A particle in a convex heptagon

The vertices are A(2, 0), B(5, 1), C(8, 3), D(7, 6), E(3, 8), F(0, 5) and G(0, 1). Bound the lowest eigenvalue λ of the continuum −∇² with hard walls.

Bounds are rounded outwards (lower ones down, upper ones up), and mean energies are rounded up. Gaps and errors come from the printed bounds.

Each side has a linear function d that vanishes on it, and a point's distance from it is d/|∇d|.

side | function | length | value at (4, 4) | length/distance
AB | d₁ = 3y + 2 − x | √10 | 10 | 1
BC | d₂ = 3y + 7 − 2x | √13 | 11 | 13/11
CD | d₃ = 27 − 3x − y | √10 | 11 | 10/11
DE | d₄ = 19 − x − 2y | 2√5 | 7 | 10/7
EF | d₅ = x + 5 − y | 3√2 | 5 | 6/5
FG | d₆ = x | 4 | 4 | 1
GA | d₇ = x + 2y − 2 | √5 | 10 | 1/2

The area is S = 43.5, the perimeter P = 24.881, and the last column adds up to Q = 7.2195. As 3d₂ + d₄ + 7d₅ = 75, the inradius is R ≤ 75/(3√13 + √5 + 7√2) ≤ 3.268. With j = 2.4048255… the first zero of J₀, the classical inequalities for convex regions give:

name | inequality | bound
Hersch | λ ≥ (π/2R)² | 0.2310
Makai | λ ≥ (πP/4S)² | 0.2018
Faber–Krahn | λ ≥ πj²/S | 0.4176
Pólya–Szegő | λ ≤ j²Q/2S | 0.4800
Pólya | λ ≤ (πP/2S)² | 0.8073

Next, |∇ψ|² = (1/13)(2∂xψ + 3∂yψ)² + (1/13)(3∂xψ − 2∂yψ)². The longest chords in these directions are (17/8)×(2, 3) (between G and (17/4, 59/8)) and 2×(3, −2) (between C and (2, 7)). On a chord t×v, the squared derivative along v costs at least π²/t², so λ ≥ π²(64/3757 + 1/52) ≥ 0.3579.

Barta's bound is the infimum of −∇²φ/φ for a positive φ. With φ = d₁^0.1 d₂^0.9 d₃^0.3 d₄^0.8 d₅^0.7 d₆^0.4 d₇^0.7 that ratio is

0.9/d₁² + 1.17/d₂² + 2.1/d₃² + 0.8/d₄² + 0.42/d₅² + 0.24/d₆² + 1.05/d₇² − 1.98/(d₁d₂) + 0.8/(d₁d₄) + 0.56/(d₁d₅) + 0.08/(d₁d₆) − 0.7/(d₁d₇) − 1.62/(d₂d₃) + 5.76/(d₂d₄) + 6.3/(d₂d₅) + 1.44/(d₂d₆) − 5.04/(d₂d₇) − 2.4/(d₃d₄) + 0.84/(d₃d₅) + 0.72/(d₃d₆) + 2.1/(d₃d₇) − 1.12/(d₄d₅) + 0.64/(d₄d₆) + 5.6/(d₄d₇) − 0.56/(d₅d₆) + 0.98/(d₅d₇) − 0.56/(d₆d₇).

Exact Bernstein coefficients on 18 triangles show it to be at least 0.317. At (3.4, 3.4), where d = (8.8, 10.4, 13.4, 8.8, 5, 3.4, 8.2), it is 0.3176. This bound is below Faber–Krahn's.

Crouzeix–Raviart elements prove λ₂ ≥ 0.999, so Temple's bound is mean − variance/(0.999 − mean). The trial states are d₁d₂d₃d₄d₅d₆d₇ times a polynomial. The mean energy and variance below belong to the polynomial that is best for Temple, and Rayleigh's upper bound has its own.

degree | terms | mean | variance | Temple | Rayleigh | gap/Rayleigh | time
0 | 1 | 0.498121 | 0.10214 | 0.2941 | 0.498121 | 41% | 10 ms
1 | 3 | 0.5233 | 0.1053 | 0.3019 | 0.4773 | 37% | 10 ms
2 | 6 | 0.51112 | 0.10013 | 0.3058 | 0.4575 | 33% | 20 ms
4 | 15 | 0.5131 | 0.0865 | 0.3350 | 0.4468 | 25% | 20 ms
6 | 28 | 0.5076 | 0.07671 | 0.3514 | 0.4433 | 21% | 40 ms
8 | 45 | 0.5013 | 0.0675 | 0.3656 | 0.4421 | 17% | 70 ms

Lehmann–Goerisch with 861 quintic finite-element functions gives 0.4409989 ≤ λ ≤ 0.4409997. Measured from the latter, Temple's error at degree 8 is about 69 times Rayleigh's. At B, with 164.7°, ψ grows as r^1.09, but these polynomials as r².